Combining N-representability conditions on a budget: 8 electrons in 7 orbitals of 2-azabutadiene with its C1–H6 bond stretched to 2.65 Å

2-azabutadiene (C₃H₅N, SMILES C=CN=C, with its heavy atoms numbered from the left), with its C1–H6 bond stretched from 1.08 to 2.65 Å. Bond lengths in Å: C1–C2 1.33; C1–H5 1.08. We keep 8 electrons in 7 atom-centred combinations of RHF/cc-pVDZ orbitals, and freeze the other 22. They are 1 = sp(C1→H5), 2 = s(H5), 3 = sp(N), 4 = p(C1), 5 = p(C2), 6 = sp(C1→H6), 7 = s(H6).

H = Σ h_pq E_pq + ½ Σ (pq|rs)(E_pq E_rs − δ_qr E_ps), where E_pq = a_p†a_q + b_p†b_q, and a and b annihilate up and down electrons. Our bounds are for this finite model, defined by these rounded integrals, with h_pq = h_qp, (pq|rs) = (qp|rs) = (rs|pq) and all others zero. Repulsion integrals under 3 were replaced by their mean field. All energies are in millihartree.
h11 = −2996, h22 = −2270, h33 = −2396, h44 = −2721, h55 = −2292, h66 = −2735, h77 = −1712, h12 = −419, h13 = −17, h14 = −4, h15 = 6, h16 = −26, h17 = 7, h23 = 8, h24 = 7, h25 = −4, h26 = 39, h27 = −10, h34 = 4, h35 = 71, h36 = 12, h37 = −3, h45 = −110, h46 = −1, h56 = −2, h57 = −2, h67 = 7
(11|11) = 833, (11|22) = 510, (11|33) = 181, (11|44) = 607, (11|55) = 308, (11|66) = 578, (11|77) = 203, (22|22) = 806, (22|33) = 145, (22|44) = 376, (22|55) = 231, (22|66) = 352, (22|77) = 162, (33|33) = 752, (33|44) = 203, (33|55) = 313, (33|66) = 197, (33|77) = 140, (44|44) = 595, (44|55) = 336, (44|66) = 526, (44|77) = 202, (55|55) = 619, (55|66) = 310, (55|77) = 158, (66|66) = 611, (66|77) = 246, (77|77) = 578
(12|12) = 14, (14|14) = 76, (16|16) = 61, (24|24) = 5, (26|26) = 10, (35|35) = 3, (45|45) = 7, (46|46) = 36, (67|67) = 7
(11|12) = 6, (11|16) = −14, (11|26) = −3, (11|27) = −3, (11|34) = −7, (11|35) = 5, (11|36) = −3, (11|45) = −18, (11|67) = −30, (22|12) = 20, (22|16) = −21, (22|24) = −3, (22|26) = −40, (22|27) = −8, (22|35) = 3, (22|45) = −5, (22|67) = −11, (33|12) = −3, (33|16) = −9, (33|26) = 7, (33|34) = −6, (33|35) = 3, (33|45) = −10, (44|12) = −8, (44|16) = −9, (44|26) = 11, (44|34) = −6, (44|35) = 5, (44|45) = −8, (44|67) = −21, (55|12) = −4, (55|13) = 3, (55|16) = −26, (55|17) = 3, (55|26) = 7, (55|35) = 5, (55|45) = −11, (55|67) = −8, (66|12) = −11, (66|16) = 18, (66|17) = −3, (66|26) = 21, (66|34) = −6, (66|35) = 4, (66|45) = −11, (66|67) = −20, (77|16) = 14, (77|17) = −3, (77|26) = 8, (77|27) = 3, (77|37) = −3, (77|67) = −14
(12|26) = −5, (14|15) = −9, (14|24) = 4, (14|46) = 15, (14|56) = −5, (15|46) = −4, (16|17) = −7, (16|45) = −4, (46|56) = −3

What is the best lower bound on the energy E of the lowest singlet that we can find, if the conditions that we add to P, Q and G may cost 2500 in all? The variational 2-RDM (two-electron reduced density matrix) lower bound, or bootstrap, is a semidefinite program. Its unknowns are the one- and two-body moments (expectation values), and it minimizes ⟨H⟩ under conditions that the true state meets. The moments that it finds, the minimizer, need not be those of any state. They can be taken real, and averaged over spin rotations. We start with the sum rules ⟨N⟩ = 8, ⟨E_pq N⟩ = 8⟨E_pq⟩ and ⟨S²⟩ = 0, and with ⟨O†O⟩ ≥ 0 for every O that removes two electrons (the P condition), adds two (Q) or moves one (G).

For orbital 1, say, n1 = E11, m1 = 2 − n1, q1 = n1 − 1, S1 is its spin, and z1 and s1 project on zero and single occupation. A configuration lists the number of electrons in each orbital. The upper bound comes from a trial state, here the lowest singlet eigenvector, at −12453.127. Its main configurations, with their weights rounded down, are 1121111 31.4%, 2021111 15.2%, 1122011 8.5%, 0221111 7.9%, 1120211 5.9%, 2022011 3.6%. Numbers are computed in floating point unless they are called proved. Proved bounds are rounded outwards. Unproved energies and gains can be off by 1 in their last digit, as we round them so that they add up. Working uses the printed numbers, an expectation value given without working uses the unrounded moments, and a 0 may be a small number rounded.

P, Q and G give −12460.401, which leaves a gap of 7.274. We show a few of the moments, rounded, in units of 10⁻⁴. We mostly pick ones that differ a lot from the trial state's, or that a test below depends on.
moment | meaning | trial state | minimizer
s4 | p(C1) singly occupied | 6726 | 6834
s5 | p(C2) singly occupied | 6665 | 6763
S4·S6 | spin correlation of p(C1) and sp(C1→H6) | 512 | 644
S5·S7 | spin correlation of p(C2) and s(H6) | 504 | 646
E41² | a pair from sp(C1→H5) to p(C1) | −78 | −150
E61² | a pair from sp(C1→H5) to sp(C1→H6) | −42 | −109
E75E46 | electrons from p(C2) to s(H6) and from sp(C1→H6) to p(C1) | −2974 | −3097
Against the trial state, the minimizer changes the terms of H that move no electrons by −11.26. Among the others, it saves most on moving a pair from sp(C1→H5) to p(C1) (−0.55), then a pair from sp(C1→H5) to sp(C1→H6) (−0.41), then two electrons from sp(C1→H5) to sp(C1→H6) and s(H6) (−0.33).

Erdahl's T1 condition is ⟨O†O + OO†⟩ ≥ 0 for any sum O of products of three annihilators. The three-body terms cancel. T2 is like T1, but for products of a creator followed by two annihilators. The negative eigenvalues of the whole T1 matrix, over spin orbitals, add up to −2145 in those units, with most weight on products of the orbitals 457 (9%), 456 (8%), 467 (7%) and 567 (7%). Those of T2 add up to −10827, led by 6†47 (3%), 6†67 (3%), 7†56 (3%) and 7†67 (3%).

To find the numbered tests, we scan thousands of simple inequalities at the minimizer, and pick a few that it breaks, favouring short ones with a large estimated gain.

(1) X = m3 − q4 − q5, or 4 less the electrons in sp(N), p(C1) and p(C2), takes integer values, so X² ≥ X.
⟨X⟩ = ⟨m3 − q4 − q5⟩ = 488 − 690 − (−257) = 55
⟨X²⟩ = ⟨2 + m3 + 2 z3 − s4 − s5 − 2 m3q4 − 2 m3q5 + 2 q4q5⟩ = 20000 + 488 + 2(1) − 6834 − 6763 − 2(198) − 2(278) + 2(−2961) = 19
⟨½X(X − 1)⟩ = ½(19) − ½(55) = −18, which is impossible. The trial state gives 8.9.

(2) This tests the amplitude for moving two electrons from p(C2) and sp(C1→H6) to p(C1) and s(H6) with the T2 operators u = E57a7, v = E46a7 and w = E46a6, writing (u,v) for ⟨u†v + vu†⟩.
(u,u) = ⟨½ − ½ s7 − ½ q5q7⟩ = 5000 − ½(8615) − ½(−197) = 791
(v,v) = ⟨½ − ½ q4q6 − ½ q4q7 + ½ q6q7 − 2 S4·S6⟩ = 5000 − ½(−230) − ½(246) + ½(−1371) − 2(644) = 3018.5
(w,w) = ⟨½ − ½ s6 − ½ q4q6⟩ = 5000 − ½(8417) − ½(−230) = 906.5
(u,v) = ⟨½ E75E46⟩ = ½(−3097) = −1548.5
(u,w) = 0
(v,w) = ⟨−½ E76m6 − ½ E76q4 − ½ E46E74⟩ = −½(3928) − ½(752) − ½(−3775) = −452.5
For O = 4u + 2v + w, (O,O) = 16(791) + 4(3018.5) + 906.5 + 16(−1548.5) + 8(0) + 4(−452.5) = −949.5, which is impossible. The trial state gives 1213. Mixing in 949.5/2162.5 ≈ 44% of the trial state would repair it, so alone it can close at most that much of the gap.

(3) This tests the amplitude for moving two electrons from p(C2) and sp(C1→H6) to p(C1) and s(H6) with the T2 operators u = E57a7, v = E46a7 and w = E56a7.
(u,u) = ⟨½ − ½ s7 − ½ q5q7⟩ = 5000 − ½(8615) − ½(−197) = 791
(v,v) = ⟨½ − ½ q4q6 − ½ q4q7 + ½ q6q7 − 2 S4·S6⟩ = 5000 − ½(−230) − ½(246) + ½(−1371) − 2(644) = 3018.5
(w,w) = ⟨½ − ½ q5q6 − ½ q5q7 + ½ q6q7 − 2 S5·S6⟩ = 5000 − ½(173) − ½(−197) + ½(−1371) − 2(−637) = 5600.5
(u,v) = ⟨½ E75E46⟩ = ½(−3097) = −1548.5
(u,w) = ⟨½ E76n7 + ½ E56E75⟩ = ½(3890) + ½(−3052) = 419
(v,w) = ⟨½ E54 − ½ E54q7 + E64E56⟩ = ½(8909) − ½(356) + (−4085) = 191.5
For O = 10u + 5v − w, (O,O) = 100(791) + 25(3018.5) + 5600.5 + 100(−1548.5) − 20(419) − 10(191.5) = −4982, which is impossible. The trial state gives 8710.

Braces limit O to some orbitals. Three sets in braces give the orbitals for each of O's three factors. Doublet or quartet limits O to that spin.
A condition's cost is its number of Lagrange multipliers: one for an equation or inequality, and r(r + 1)/2 for each spin block with r rows, which makes 3724 for P, Q and G. Its least eigenvalue is that of its matrix at the current minimizer, in the moments' units, with a row for each distinct product of operators. Its gain is the rise in the bound when we add it and solve again.
These are the candidates, each tried on its own. Some come from the tests. The others are of types drawn at random, with any orbitals picked from many choices for a large estimated gain, at this minimizer or at the one with another candidate added.
condition | cost | least eigenvalue | gain
(a) (2) alone | 1 | – | 0.209
(b) (1) for every choice of orbitals | 35 | – | 0.090
(c) quartet T2 on {1,2,4,5} | 300 | −23 | 0.691
(d) T1 on {1,4,5,6,7} | 875 | −98 | 1.729
(e) T2 on {3,4,5,6}†{2,7}{1,6,7} | 1200 | −95 | 1.836
(f) quartet T2 on {1,4,5,6,7} | 1275 | −91 | 1.609
(g) T1 on {1,2,5}{1,2,7}{1,4,5,6,7} | 1312 | −47 | 2.289
(h) T1 on {4,6,7}{1,4,6,7}{1,3,5,6,7} | 1411 | −103 | 2.058

Do the gains add? We try some pairs.
conditions | cost | sum of their gains | gain together
(a) and (f) | 1276 | 1.818 | 1.609
(b) and (e) | 1235 | 1.926 | 1.854
(b) and (g) | 1347 | 2.379 | 2.380
(c) and (d) | 1175 | 2.420 | 2.258
(c) and (e) | 1500 | 2.527 | 2.144
(c) and (g) | 1612 | 2.980 | 2.392
(d) and (g) | 2187 | 4.018 | 3.583
(d) and (h) | 2286 | 3.787 | 2.070
(e) and (f) | 2475 | 3.445 | 2.246
(e) and (g) | 2512 | 4.125 | 3.298
(e) and (h) | 2611 | 3.894 | 2.368
(f) and (h) | 2686 | 3.667 | 2.218
Of these pairs, (d) and (h) overlap most, by 1.717. No pair gains much more than its parts.

These are all the combinations that fit the budget and leave no room for another candidate.
conditions | cost | sum of their gains | gain together
(a), (b), (c), (d) and (e) | 2411 | 4.555 | 2.523
(a), (b), (c), (d) and (f) | 2486 | 4.328 | 2.481
(a), (b), (c) and (g) | 1648 | 3.279 | 2.630
(a), (b), (c) and (h) | 1747 | 3.048 | 2.626
(a), (b), (d) and (g) | 2223 | 4.317 | 3.666
(a), (b), (d) and (h) | 2322 | 4.086 | 2.103
(a), (c), (d) and (g) | 2488 | 4.918 | 3.724
(a), (e) and (f) | 2476 | 3.654 | 2.246
We keep (a), (c), (d) and (g). Adding up the separate gains would have made the same choice.

The gap is now 3.550. What is still wrong with the minimizer?
moment | meaning | trial state | minimizer
S4·S6 | spin correlation of p(C1) and sp(C1→H6) | 512 | 576
S4·S7 | spin correlation of p(C1) and s(H6) | −604 | −676
S5·S7 | spin correlation of p(C2) and s(H6) | 504 | 559
E53 | an electron from sp(N) to p(C2) | −2190 | −2237
E62 | an electron from s(H5) to sp(C1→H6) | −1097 | −1155
Against the trial state, the minimizer changes the terms of H that move no electrons by −3.07. Among the others, it saves most on moving an electron from s(H5) to sp(C1→H6) (−0.94), then an electron from sp(N) to p(C2) (−0.87), then a pair from sp(C1→H5) to p(C1) (−0.66).

The negative eigenvalues of T1 add up to −689, led by 456 (10%), 457 (7%), 126 (5%) and 445 (4%). Those of T2 add up to −3443, led by 4†45 (3%), 6†67 (2%), 5†45 (2%) and 7†67 (2%).

T2′ extends T2 by letting each of its two squares add its own single annihilators, on any of the same orbitals, to O.
Leaving out each addition in turn would lose 0.000, 0.141, 1.235 and 1.466. So (2) could now be dropped. For comparison, P, Q and G would leave 1.585 with all of T1 at a cost of 6958, or 0.197 with all of T2′ at a cost of 74781.

For the conditions that we kept, the Lagrange multipliers write H as a constant plus terms with nonnegative expectation values (a sum-of-squares certificate, too long to print). Rounding them and the trial state, checking in exact arithmetic and rounding the result outwards proves −12456.677 ≤ E ≤ −12453.126.
Evaluating the certificate in the trial state shows where the remaining gap is, rounded so as to add up: 0.359 in P, 0.370 in Q, 1.431 in G, 0.169 in quartet T2 on {1,2,4,5}, 0.505 in T1 on {1,4,5,6,7} and 0.716 in T1 on {1,2,5}{1,2,7}{1,4,5,6,7}. The other condition has under 0.001.